Three lower bounds compared for a sech-type well in three-dimensional hyperbolic space

(a) A particle in three-dimensional hyperbolic space of curvature −1 has H = −∇² + V with V = −sech²r − 12 sech⁴r (ħ²/2m = 1), where r is the distance from a fixed point. E₀ is its lowest energy. Bound E₀ by a solvable potential, by a factorization and by Temple's inequality.
(b) As in (a), with V = −sech²r − 20 sech⁴r.

Bounds are rounded outwards (lower ones down, upper ones up), and energy variances are rounded up. Gaps, percentages and ratios of misses come from the rounded numbers as printed.

(a) The ground state has no node, so work among radial states. Here ∇²ψ = ψ″ + 2ψ′ coth r, with weight sinh²r. Put y = sech²r ∈ (0, 1], so that y′ = −2y tanh r, tanh²r = 1 − y and V = −y − 12y².

The Pöschl–Teller potential V₀ = −336y/25 has levels eₙ = 1 − (11/5 − 2n)² for n < 11/10, and a continuum from 1. Since
  V − V₀ = 311y/25 − 12y² = y(311/25 − 12y) ≥ 0
min–max gives E₀ ≥ −96/25.

For real W(r), integrating ‖ψ′ + Wψ‖² by parts gives H = A†A + U, with A = d/dr + W and U = V + div W − W², where div W = W′ + 2W coth r. As A†A ≥ 0, E₀ ≥ inf U, and a number lies under U if the difference can be written with no negative term. With W = (a + by) tanh r, U = 2a − a² + (a² − 2ab + a − 1)y + (2ab − b² + 3b − 12)y² + b²y³, and inf U is largest near a = 2.54 and b = 1.39. For W = (38/15 + 7y/5) tanh r,
  div W = 76/15 + 38y/15 + 21y²/5 and W² = 1444/225 + 152y/225 − 77y²/15 − 49y³/25
  U = −304/225 + 193y/225 − 8y²/3 + 49y³/25
  U + 693/500 = 157/4500 + 193y/225 − 8y²/3 + 49y³/25 = (49/25)y(y − 7/10)² + (29/375)(y − 2/3)² + 7/13500 + 11y/22500 ≥ 0
so E₀ ≥ −693/500 = −1.386.

Let E₁ be the bottom of the rest of the spectrum in this sector. The Pöschl–Teller potential V₀ = −130y/9 has levels eₙ = 1 − (7/3 − 2n)² for n < 7/6, and a continuum from 1. Since
  V − V₀ = 121y/9 − 12y² = y(121/9 − 12y) ≥ 0
min–max gives E₁ ≥ 8/9. If E₁ ≥ ρ, then (H − E₀)(H − ρ) ≥ 0, so a state of mean energy η < ρ and variance σ² gives Temple's bounds η − σ²/(ρ − η) ≤ E₀ ≤ η.

For ψ = (1 + 4y/3)φ with φ = (sech r)^(5/2), (H + 1)ψ = (−1/4 − 71y/12 + 59y²/3 − 16y³)φ. Averaging over the normalized φ², ⟨yⁿ⁺¹⟩/⟨yⁿ⟩ = (2n + 3)/(2(n + 3)), so ⟨y⟩ = 1/2, ⟨y²⟩ = 5/16, ⟨y³⟩ = 7/32, ⟨y⁴⟩ = 21/128, ⟨y⁵⟩ = 33/256 and ⟨y⁶⟩ = 429/4096. Then
  ‖ψ‖² = ⟨1 + 8y/3 + 16y²/9⟩ = 1 + 4/3 + 5/9 = 26/9
  (ψ, (H + 1)ψ) = ⟨−1/4 − 25y/4 + 106y²/9 + 92y³/9 − 64y⁴/3⟩ = −1/4 − 25/8 + 265/72 + 161/72 − 7/2 = −23/24
  ‖(H + 1)ψ‖² = ⟨1/16 + 71y/24 + 3625y²/144 − 4045y³/18 + 5185y⁴/9 − 1888y⁵/3 + 256y⁶⟩ = 1/16 + 71/48 + 18125/2304 − 28315/576 + 36295/384 − 649/8 + 429/16 = 1051/2304
so η = −1 + (−23/24)/(26/9) = −277/208 and σ² = (1051/2304)/(26/9) − (69/208)² < 0.0479. Thus E₀ ≥ −277/208 − 0.0479/(8/9 + 277/208) > −1.3534.

So −1.3534 ≤ E₀ ≤ −1.3317, a gap of 0.93% of the binding energy (2.33 below the continuum at 1). Numerically (uncertified) E₀ ≈ −1.33412. On the same scale the lower bounds −3.8400, −1.3860 and −1.3534 miss it by 108%, 2.2% and 0.83%, and the upper by 0.10%. Here Temple's inequality comes 0.05188/0.01928 ≈ 2.7 times closer than the factorization.

(b) Put y = sech²r ∈ (0, 1], so that y′ = −2y tanh r, tanh²r = 1 − y and V = −y − 20y².

The Pöschl–Teller potential V₀ = −20y has levels eₙ = 1 − (3 − 2n)² for n < 3/2, and a continuum from 1. Since
  V − V₀ + 1 = 1 + 19y − 20y² = (1 − y)(1 + 20y) ≥ 0
min–max gives E₀ ≥ −8 − 1 = −9.

With W = (a + by) tanh r, U = 2a − a² + (a² − 2ab + a − 1)y + (2ab − b² + 3b − 20)y² + b²y³, and inf U is largest near a = 3.49 and b = 1.83. For W = (87/25 + 91y/50) tanh r,
  div W = 174/25 + 87y/25 + 273y²/50 and W² = 7569/625 + 348y/625 − 23387y²/2500 − 8281y³/2500
  U = −3219/625 + 1202y/625 − 12963y²/2500 + 8281y³/2500
  U + 131/25 = (y − 4/5)²(1433/12500 + 8281y/2500) + (1268/78125 − 208y/15625) ≥ 0
so E₀ ≥ −131/25 = −5.24.

The Pöschl–Teller potential V₀ = −357y/16 has levels eₙ = 1 − (13/4 − 2n)² for n < 13/8, and a continuum from 1. Since
  V − V₀ = 341y/16 − 20y² = y(341/16 − 20y) ≥ 0
min–max gives E₁ ≥ −9/16 > −2/3.

For ψ = (1 + 2y)φ with φ = (sech r)^(7/2), (H + 5)ψ = (−1/4 − 55y/4 + 99y²/2 − 40y³)φ. Averaging over the normalized φ², ⟨yⁿ⁺¹⟩/⟨yⁿ⟩ = (2n + 5)/(2(n + 4)), so ⟨y⟩ = 5/8, ⟨y²⟩ = 7/16, ⟨y³⟩ = 21/64, ⟨y⁴⟩ = 33/128, ⟨y⁵⟩ = 429/2048 and ⟨y⁶⟩ = 715/4096. Then
  ‖ψ‖² = ⟨1 + 4y + 4y²⟩ = 1 + 5/2 + 7/4 = 21/4
  (ψ, (H + 5)ψ) = ⟨−1/4 − 57y/4 + 22y² + 59y³ − 80y⁴⟩ = −1/4 − 285/32 + 77/8 + 1239/64 − 165/8 = −51/64
  ‖(H + 5)ψ‖² = ⟨1/16 + 55y/8 + 2629y²/16 − 5365y³/4 + 14201y⁴/4 − 3960y⁵ + 1600y⁶⟩ = 1/16 + 275/64 + 18403/256 − 112665/256 + 468633/512 − 212355/256 + 17875/64 = 631/512
so η = −5 + (−51/64)/(21/4) = −577/112 and σ² = (631/512)/(21/4) − (17/112)² < 0.212. Thus E₀ ≥ −577/112 − 0.212/(−2/3 + 577/112) > −5.1991.

So −5.1991 ≤ E₀ ≤ −5.1517, a gap of 0.77% of the binding energy (6.16 below the continuum at 1). Numerically (uncertified) E₀ ≈ −5.15927. On the same scale the lower bounds −9.0000, −5.2400 and −5.1991 miss it by 62%, 1.3% and 0.65%, and the upper by 0.12%. Here Temple's inequality comes 0.08073/0.03983 ≈ 2.0 times closer than the factorization.